26 free fermions in a dodecomino

· · A · ·
· B C D ·
· E F G ·
H I J K L

A to L are unit squares. Spinless fermions fill the lowest 26 levels λₙ of the continuum −∇² in their union, which has hard walls. Bound each level and the total energy. Which particle numbers close a shell?

Bounds, including those on the gaps between levels, are rounded outwards (lower ones down, upper ones up). Gaps and percentages come from the printed bounds.

With area 12, the Li–Yau bound on the sum is 2π×26²/12 ≥ 353.9. Cutting the region into rectangles, and freeing each side that isn't entirely wall, lowers every level. A rectangle's levels are π² times the sum of (half-waves/length)² along x and y:

piece | size | hard on | levels/π²
A | 1×1 | left, right, top | 1 + (1/2)² = 5/4; too high: 1 + (3/2)² = 13/4
BCDEFG | 3×2 | left, right | (1/3)² + 0 = 1/9; (1/3)² + (1/2)² = 13/36; (2/3)² + 0 = 4/9; (2/3)² + (1/2)² = 25/36; 1 + 0 = 1; (1/3)² + 1 = 10/9; 1 + (1/2)² = 5/4; (2/3)² + 1 = 13/9; (4/3)² + 0 = 16/9; 1 + 1 = 2; (4/3)² + (1/2)² = 73/36; (1/3)² + (3/2)² = 85/36; (2/3)² + (3/2)² = 97/36; (4/3)² + 1 = 25/9; (5/3)² + 0 = 25/9; too high: (5/3)² + (1/2)² = 109/36
HIJKL | 5×1 | left, right, bottom | (1/5)² + (1/2)² = 29/100; (2/5)² + (1/2)² = 41/100; (3/5)² + (1/2)² = 61/100; (4/5)² + (1/2)² = 89/100; 1 + (1/2)² = 5/4; (6/5)² + (1/2)² = 169/100; (7/5)² + (1/2)² = 221/100; (1/5)² + (3/2)² = 229/100; (2/5)² + (3/2)² = 241/100; (3/5)² + (3/2)² = 261/100; too high: (8/5)² + (1/2)² = 281/100

Hard partitions raise every level:

piece | size | levels/π²
A, H, L | 1×1 | 1 + 1 = 2; too high: 1 + 2² = 5
BCDEFGIJK | 3×3 | (1/3)² + (1/3)² = 2/9; (1/3)² + (2/3)² = 5/9; (2/3)² + (1/3)² = 5/9; (2/3)² + (2/3)² = 8/9; (1/3)² + 1 = 10/9; 1 + (1/3)² = 10/9; (2/3)² + 1 = 13/9; 1 + (2/3)² = 13/9; (1/3)² + (4/3)² = 17/9; (4/3)² + (1/3)² = 17/9; 1 + 1 = 2; (2/3)² + (4/3)² = 20/9; (4/3)² + (2/3)² = 20/9; 1 + (4/3)² = 25/9; (4/3)² + 1 = 25/9; (1/3)² + (5/3)² = 26/9; (5/3)² + (1/3)² = 26/9; (2/3)² + (5/3)² = 29/9; (5/3)² + (2/3)² = 29/9; (4/3)² + (4/3)² = 32/9; 1 + (5/3)² = 34/9; (5/3)² + 1 = 34/9; (1/3)² + 2² = 37/9; 2² + (1/3)² = 37/9; too high: (2/3)² + 2² = 40/9

Crouzeix–Raviart levels μₙ on triangles of diameter at most h give 1/λₙ ≤ 1/μₙ + (0.1893h)² (Liu). This proves λ₃₀ ≥ 40.6, which lets the Lehmann–Goerisch method turn 29 piecewise polynomial Ritz functions into lower bounds. Level by level, there are four lower bounds and two upper ones:

n | ≥ cut | ≥ enclosing 5×4 box | ≥ Liu | ≥ Lehmann | ≤ Ritz | ≤ partitioned
1 | 1.09 | 1.01 | 2.06 | 2.0715 | 2.0716 | 2.20
2 | 2.86 | 2.19 | 4.95 | 4.9816 | 4.9817 | 5.49
3 | 3.56 | 2.86 | 5.22 | 5.2482 | 5.2483 | 5.49
4 | 4.04 | 4.04 | 8.08 | 8.1296 | 8.1297 | 8.78
5 | 4.38 | 4.16 | 9.28 | 9.3653 | 9.3655 | 10.97
6 | 6.02 | 5.94 | 9.94 | 10.0173 | 10.0174 | 10.97
7 | 6.85 | 6.02 | 12.44 | 12.5120 | 12.5121 | 14.26
8 | 8.78 | 6.93 | 12.44 | 12.5293 | 12.5295 | 14.26
9 | 9.86 | 7.13 | 13.73 | 13.8382 | 13.8383 | 18.65
10 | 10.96 | 8.78 | 14.96 | 15.0624 | 15.0626 | 18.65
11 | 12.33 | 9.10 | 16.10 | 16.2039 | 16.2040 | 19.74
12 | 12.33 | 10.26 | 18.51 | 18.6763 | 18.6764 | 19.74
13 | 12.33 | 10.48 | 18.69 | 18.8514 | 18.8515 | 19.74
14 | 14.25 | 11.44 | 19.60 | 19.7392 | 19.7393 | 19.74
15 | 16.67 | 11.86 | 20.99 | 21.2021 | 21.2023 | 21.94
16 | 17.54 | 12.33 | 21.34 | 21.5436 | 21.5438 | 21.94
17 | 19.73 | 13.42 | 24.79 | 25.0480 | 25.0482 | 27.42
18 | 20.01 | 14.82 | 25.62 | 25.8781 | 25.8784 | 27.42
19 | 21.81 | 15.42 | 26.09 | 26.4463 | 26.4466 | 28.52
20 | 22.60 | 15.81 | 27.36 | 27.7069 | 27.7073 | 28.52
21 | 23.30 | 16.18 | 29.24 | 29.6239 | 29.6243 | 31.81
22 | 23.78 | 16.67 | 29.96 | 30.4282 | 30.4287 | 31.81
23 | 25.75 | 17.00 | 31.92 | 32.3283 | 32.3295 | 35.10
24 | 26.59 | 18.97 | 32.27 | 32.7474 | 32.7481 | 37.29
25 | 27.41 | 19.73 | 33.72 | 34.1940 | 34.1957 | 37.29
26 | 27.41 | 19.76 | 34.57 | 35.1126 | 35.1156 | 40.58

Below, bracketing sums the cut and partitioned columns, and the finer Liu row and the last row sum theirs. The other rows are separate runs. Rows with a polynomial degree use Lehmann–Goerisch and Ritz, on meshes that are plain or graded towards the re-entrant corners. Liu's totals are compared with the last upper bound.

method | size | total ≥ | total ≤ | gap/upper | time
bracketing | 3 and 4 pieces | 382 | 559 | 32% | –
Liu, h = 0.35 | 540 edges | 437.5 | – | 14% | 0.1 s
Liu, h = 0.088 | 9072 edges | 503.8 | – | 1.1% | 2.8 s
degree 2 | 157 functions | no bound, as Ritz value 29 is 44.18 | 538.7 | – | 20 ms
degree 3 | 379 functions | 484 | 512 | 5.5% | 80 ms
degree 3, graded | 787 functions | 494 | 511 | 3.3% | 0.1 s
degree 5, graded | 3431 functions | 509.485 | 509.497 | 0.0024% | 0.6 s

With λ₂₇ ≥ 37.6608, the lower bounds' mean spacing is 1.37. The widest proved gaps follow 16 particles (at least 3.50, or 2.6 spacings), one particle (at least 2.91, or 2.1 spacings) and three particles (at least 2.88, or 2.1 spacings). Even the narrowest, after seven particles, is at least 0.017, so all 26 levels are simple.